Replacing the long-range repulsion in a C₁₂H₁₀ hydrocarbon with one square and one hexagon by a short-range lower bound

The molecule is C₁₂H₁₀, with the SMILES C=CC=Cc1cccc2c1C=C2. Its 12 carbons, numbered in that order, have one π orbital each, and the 13 bonds are 1–2–…–12, 5–10 and 9–12. The Hamiltonian is H = −Σ tᵢⱼhᵢⱼ + U Σ nᵢ↑nᵢ↓ + Σ Vᵢⱼ(nᵢ − 1)(nⱼ − 1), where hᵢⱼ = Σσ (c†ᵢσ cⱼσ + h.c.) hops along a bond. The hopping tᵢⱼ is 2.6 eV on 1–2 and 3–4, 2.2 eV on 2–3 and 4–5, and 2.4 eV on the other bonds, with U = 8 eV. The geometry is idealized as flat, with bonds of 1.4 Å, regular rings, radial bonds from the rings and 120° angles in the chains; 1–2–3–4, 2–3–4–5 and 3–4–5–10 are trans. The last sum has each pair of atoms once. At r Å apart, Vᵢⱼ is the screened form U/(2√(1 + 0.6117r²)) rounded to 0.01 eV, which at the shortest distances gives 2.70 eV at 1.40 Å, 2.17 eV at 1.98 Å and 1.87 eV at 2.42 Å.

E₀ is the lowest energy of this finite Pariser–Parr–Pople model with 12 π electrons. How much of the repulsion can a short-range model keep, while staying below it as an operator?

Bounds are rounded outwards (lower ones down, upper ones up), and the uniform repulsion W is rounded down. Errors come from the printed numbers.

Up to one-body terms the repulsion is ½Σᵢⱼ Vᵢⱼnᵢnⱼ, with Vᵢᵢ = U. Some of its rows are:
atom 1: 8.00, 2.70, 1.87, 1.31, 1.02, 0.98, 0.78, 0.68, 0.69, 0.82, 0.72, 0.63
atom 2: 2.70, 8.00, 2.70, 1.87, 1.31, 1.16, 0.89, 0.78, 0.82, 1.02, 0.88, 0.74
atom 3: 1.87, 2.70, 8.00, 2.70, 1.87, 1.66, 1.16, 0.98, 1.02, 1.31, 1.04, 0.88
atom 4: 1.31, 1.87, 2.70, 8.00, 2.70, 1.87, 1.31, 1.16, 1.31, 1.87, 1.43, 1.12
atom 5: 1.02, 1.31, 1.87, 2.70, 8.00, 2.70, 1.87, 1.66, 1.87, 2.70, 1.71, 1.43
atom 6: 0.98, 1.16, 1.66, 1.87, 2.70, 8.00, 2.70, 1.87, 1.66, 1.87, 1.27, 1.20

Put xᵢ = nᵢ − 1, so that Σxᵢ = 0; all eigenvalues below are on such neutral vectors. If V − W is positive semidefinite on them, dropping ½x·(V − W)x can only lower the energy. This is Onsager's argument, and it leaves the repulsion W and a one-body potential. The simpler model's ground state, tried in the full H, also gives an upper bound. A uniform on-site W can be as large as V's least eigenvalue, 4.570 eV, whose charge pattern is (0.01, −0.03, 0.10, −0.20, 0.45, −0.28, 0.23, −0.26, 0.42, −0.49, 0.27, −0.23). With W = 4.56 eV, the dropped term's mean in H's numerical ground state is spread over V's eigenvectors as follows.

eigenvalue v | ⟨x²⟩ along it | ½(v − 4.56)⟨x²⟩
4.570 | 0.5937 | 0.003
4.780 | 0.4989 | 0.055
4.898 | 0.4910 | 0.083
4.951 | 0.4910 | 0.096
5.311 | 0.4594 | 0.173
5.470 | 0.4317 | 0.196
5.886 | 0.2250 | 0.149
6.209 | 0.2293 | 0.189
7.888 | 0.1746 | 0.291
8.743 | 0.1181 | 0.247
11.658 | 0.0435 | 0.154

A small semidefinite program then chooses, for each of three ranges, a W that is positive semidefinite on neutral vectors and makes that mean nearly least, and V − W ⪰ 0 is checked exactly after rounding. The longest-ranged W is not shown. The table has each entry where some W isn't 0.

atom or pair | V | W on-site | W up to one bond
1 | 8.00 | 5.51 | 6.43
2 | 8.00 | 4.70 | 5.77
3 | 8.00 | 4.37 | 4.96
4 | 8.00 | 5.40 | 5.41
5 | 8.00 | 3.66 | 5.59
6 | 8.00 | 5.22 | 5.64
7 | 8.00 | 4.10 | 5.88
8 | 8.00 | 5.45 | 5.76
9 | 8.00 | 3.56 | 5.30
10 | 8.00 | 5.16 | 5.31
11 | 8.00 | 4.04 | 5.74
12 | 8.00 | 5.61 | 5.84
1–2 | 2.70 | 0 | 0.92
2–3 | 2.70 | 0 | 0.28
3–4 | 2.70 | 0 | 0.20
4–5 | 2.70 | 0 | 0.54
5–6 | 2.70 | 0 | 0.50
5–10 | 2.70 | 0 | 0.56
6–7 | 2.70 | 0 | 0.64
7–8 | 2.70 | 0 | 0.69
8–9 | 2.70 | 0 | 0.54
9–10 | 2.70 | 0 | 0.36
9–12 | 2.70 | 0 | 0.43
10–11 | 2.70 | 0 | 0.36
11–12 | 2.70 | 0 | 0.66

Each interacting model's energy is certified by Barta's inequality in Lieb's cone of spin-reflection-positive states, in about 13 s. The best determinant found, which breaks spin symmetry with |n↑ − n↓| up to 0.66, gives −21.533 eV, which is 2.329 eV above the last row's upper bound. Errors are measured from that bound, as shares of this correlation energy.

W | largest eigenvalue of V − W | dropped term's mean in H's state | Σ⟨nᵢ↑nᵢ↓⟩ in the simpler model | E₀ ≥ | E₀ ≤ | lower bound's error
none (Hartree) | 11.66 | 10.200 | 3.00 | −37.144 | −20.677 | 570%
uniform on-site | 7.10 | 1.636 | 2.06 | −25.629 | −23.713 | 76%
on-site | 6.91 | 1.363 | 2.03 | −25.342 | −23.728 | 64%
up to one bond | 5.14 | 0.563 | 1.95 | −24.451 | −23.833 | 25%
up to two bonds | 2.66 | 0.248 | 1.90 | −24.116 | −23.856 | 11%
all of V | 0.00 | 0.000 | 1.88 | −23.863 | −23.862 | –

Cutting V off in the fluctuations x, while keeping the one-body potential, isn't safe. Taking U alone or U and the bonds' Vᵢⱼ as W leaves least eigenvalues of −3.43 and −4.03 eV in V − W, and gives energies of about −19.629 and −23.739 eV, both above E₀.